How much charge puts AlHe¹⁴⁺'s 3dδ level at −12.5?

An electron in ℝ³ has H = −½Δ − λ(13/r_A + 2/r_B) in atomic units, with A and B fixed 0.8 apart. 3dδ is the lowest level with axial angular momentum 2. We enclose the coupling λ at which its energy is −12.5.

Bounds are rounded outwards (lower ones down, upper ones up), and the denominator ⟨P·WP⟩ is rounded down. Gaps come from the printed bounds.

Put ξ = (r_A+r_B)/0.8, η = (r_B−r_A)/0.8 and ψ = (x+iy)²e^(−2ξ)P(ξ,η), with AB along z. Times 2r_Ar_B, the equation becomes LP = λWP, with W = 12ξ + 8.8η ≥ 3.2 and
LP = −(ξ²−1)(P_ξξ − 4P_ξ) − 6ξ(P_ξ − 2P) − (1−η²)(P_ηη − 4P) + 6ηP_η.
L is symmetric for the weight [(ξ²−1)(1−η²)]²e^(−4ξ), under which ξ and η are independent, with ⟨ξ⟩ = 235/124, ⟨ξ²⟩ = 953/248, ⟨η²⟩ = 1/7, ⟨η⁴⟩ = 1/21, ⟨η⁶⟩ = 5/231, ⟨η⁸⟩ = 5/429 and ⟨η¹⁰⟩ = 1/143.

λ is the lowest eigenvalue of this problem, and Temple's bound needs a floor ρ under the second. The values of 1/λ are the eigenvalues of the attraction relative to −½Δ + 12.5. For one charge Z they are (1/5)Z times 1/3 (once), 1/4, 1/5, …, from hydrogen's levels at m = 2. By Weyl's inequality, the sum's second is at most A's second plus B's first. So 1/λ₂ ≤ (13/5)(1/4) + (2/5)(1/3), and ρ = 60/47 will do. Adding the two top ones already gives λ ≥ 1.

L acts as
L(1) = 4 + 12ξ − 4η²,
L(η) = 10η + 12ξη − 4η³,
L(η²) = −2 + 18η² + 12ξη² − 4η⁴,
L(η³) = −6η + 28η³ + 12ξη³ − 4η⁵,
so P = 3 + 5η + 4η² + 2η³ has LP = 4 + 36ξ + 38η + 60ξη + 60η² + 48ξη² + 36η³ + 24ξη³ − 16η⁴ − 8η⁵ and WP = 36ξ + 26.4η + 60ξη + 44η² + 48ξη² + 35.2η³ + 24ξη³ + 17.6η⁴.
Then ⟨P·LP⟩/⟨P·WP⟩ ≈ 492.423/467.378, the mean, is between 1.0535 and 1.0536, so λ ≤ 1.0536. The residual f = LP − 1.05WP is
4 − 1.8ξ + 10.28η − 3ξη + 13.8η² − 2.4ξη² − 0.96η³ − 1.2ξη³ − 34.48η⁴ − 8η⁵.
Averaged over η, f² is about 32.21 − 26.30ξ + 6.408ξ², and its exact coefficients give ⟨f²⟩ ≤ 6.99. The variance is at most ⟨f²/W⟩/⟨P·WP⟩, and W ≥ 3.2 puts that under 6.99/(3.2×467.378) ≤ 0.00468. Temple's bound, mean − variance/(ρ − mean), is λ ≥ 1.0535 − 0.00468/(60/47 − 1.0536) ≥ 1.032.

Goerisch's device recovers what W ≥ 3.2 wastes: for any polynomial w, ⟨f²/W⟩ ≤ 2⟨fw⟩ − ⟨Ww²⟩ + ⟨(f−Ww)²⟩/3.2. From 2.19 at w = 0, the best w of degrees (0,1) in ξ and η gives 2.15 (λ ≥ 1.0328), (1,2) gives 0.839 (λ ≥ 1.0454), (1,4) gives 0.385 (λ ≥ 1.0498), (2,6) gives 0.334 (λ ≥ 1.0502) and (4,8) gives 0.326 (λ ≥ 1.0503).

At w = 0, dropping any term but the 3 from 3 + 5η + 4η² + 2η³ leaves only λ ≤ 1.14 without 5η, [0.34, 1.08] without 4η² and [0.978, 1.056] without 2η³.

Lehmann's method maximizes Temple's bound over all P of given degrees in ξ and η, still with ρ = 60/47. The small w has the same degrees as P, and the large w, which the gap refers to, one more in ξ and two more in η. Each row raises whichever degree turns out to help more.
degrees | λ ≥ (small w) | λ ≥ (large w) | λ ≤ | gap/λ | time
(0,0) | none | 0.856 | 1.151 | 28% | 3 ms
(0,1) | 0.889 | 1.026 | 1.072 | 4.4% | 7 ms
(0,2) | 1.0226 | 1.0463 | 1.0551 | 0.84% | 6 ms
(0,3) | 1.0441 | 1.0510 | 1.0531 | 0.20% | 10 ms
(0,4) | 1.0475 | 1.0518 | 1.0530 | 0.11% | 10 ms
(1,4) | 1.05211 | 1.05246 | 1.05258 | 0.011% | 50 ms
(1,5) | 1.052308 | 1.052510 | 1.052574 | 0.0061% | 60 ms
(2,5) | 1.0525307 | 1.0525562 | 1.0525647 | 0.00081% | 0.1 s
(3,5) | 1.0525517 | 1.0525610 | 1.0525642 | 0.00030% | 0.3 s

By scaling, charges 13 and 2 at the distance 0.8λ have the energy (−12.5)/λ². By the virial theorem, distance times energy falls as they part, so AlHe¹⁴⁺ at 0.8 has 3dδ above (−12.5)/1.052561 ≥ −11.88.